Effective mass along ∇z from the ground state's density, in a tetragonal lattice with space group P4₃22

In the infinite continuum, H = −∇² + (∇²√ρ)/√ρ has ground state √ρ, where

ρ = 1 − 0.25 C₁ + 0.5 C₂
C₁ = cos x + cos y
C₂ = sin x sin z + sin y cos z

The coordinates are the phases of the reciprocal basis vectors, in which ∇² = ∂x² + ∂y² + 0.75∂z². For small k along ∇z the lowest band is φ|k|². Bound φ = m/m*, which is also a mean-field condensate's superfluid fraction at this density.

Bounds are rounded outwards (lower ones down, upper ones up). Percentages come from the printed numbers.

For periodic u, the state √ρ exp(iκ(z + u)) has energy κ²J, where J = ⟨ρ|∇(z + u)|²⟩ is a mean over the cell. The best u is exact to order κ², so φ = min J/0.75. Subdividing the cell proves 0.13 ≤ ρ ≤ 1.87, so φ ≥ 0.13. By Cauchy–Schwarz, any conserved current also gives a lower bound. A uniform one gives φ ≥ 1/⟨1/ρ⟩ ≥ 0.74, and straight streamlines (Leggett) the mean of each line's harmonic mean, φ ≥ 0.85. At fixed z, ρ averages to 1, so no u(z) improves on φ ≤ 1.

Any u has a residual r = ∇·ρ∇(z + u), and correcting it would lower J by exactly ⟨r (−∇·ρ∇)⁻¹ r⟩. Replacing ρ there by its extremes puts the minimum between J − R/0.13 and J − R/1.87, where R = ⟨r (−∇²)⁻¹ r⟩. These five waves are needed, with −∇²f = tf:

wave | t | mean square
f₁ = sin x cos z − sin y sin z | 1.75 | 1/2
f₂ = cos x sin y sin z − sin x cos y cos z | 2.75 | 1/4
f₃ = sin 2x cos z − sin 2y sin z | 4.75 | 1/2
f₄ = sin x sin y cos 2z | 5 | 1/8
f₅ = cos 2x sin 2z − cos 2y sin 2z | 7 | 1/2

∇z·∇C₁ = 0 and ∇z·∇C₂ = 0.75 f₁. So u = 0 has r = 0.375 f₁ and R = 0.375²×(1/2)/1.75 ≈ 0.04018, giving 0.587 ≤ φ ≤ 0.972, which gains nothing from below. Next vary u in f₁.

−∇·(C₁∇f₁) = −(7/4) f₂ + (11/8) f₃
−∇·(C₂∇f₁) = (5/2) f₄ − (7/8) f₅

With coefficient c₁, J = 0.75 − 0.375 c₁ + 0.875 c₁². Near its minimum, u = 0.21 f₁ has J ≈ 0.7098 and
r = 0.0075 f₁ − 0.091875 f₂ + 0.0721875 f₃ − 0.2625 f₄ + 0.091875 f₅.
Then R ≈ 0.00366 (its largest parts being 47% from f₄, 21% from f₂ and 16% from f₅), so 0.908 ≤ φ ≤ 0.944. The best u has the symmetry of ∇z·∇ρ, and all such waves up to a cutoff give:

symmetrized waves in u | J/0.75 ≤ | φ ≥ | φ ≤ | width/(1 − φ) | time
1 with t ≤ 1.75 | 0.947 | 0.907 | 0.944 | 61% | 0.9 ms
3 with t ≤ 4 | 0.946 | 0.912 | 0.944 | 53% | 0.7 ms
8 with t ≤ 5.75 | 0.942 | 0.929 | 0.941 | 20% | 0.8 ms
19 with t ≤ 10.75 | 0.9402 | 0.9369 | 0.9399 | 5.0% | 0.9 ms
42 with t ≤ 17 | 0.93955 | 0.93904 | 0.93952 | 0.79% | 1 ms
95 with t ≤ 29 | 0.939455 | 0.939368 | 0.939449 | 0.13% | 2 ms
211 with t ≤ 50.75 | 0.9394366 | 0.9394276 | 0.9394360 | 0.014% | 5 ms
468 with t ≤ 85 | 0.93943452 | 0.93943408 | 0.93943449 | 0.00068% | 16 ms

So 1.06447017 ≤ m*/m ≤ 1.06447065. Second order in ρ − 1 gives 1 − 0.04018/0.75, which is provably too high, by about 12% of 1 − φ. Along ∇x, φ lies in [0.9242, 0.9243], so that direction is heavier.

Changing the modulation gives:

ρ | second order | certified φ
1 − 0.125 C₁ + 0.25 C₂ | 0.9866 | [0.9862, 0.9863]
1 + 0.5 C₂ | 0.9464 | [0.9426, 0.9427]
1 − 0.25 C₁ | 1 | 1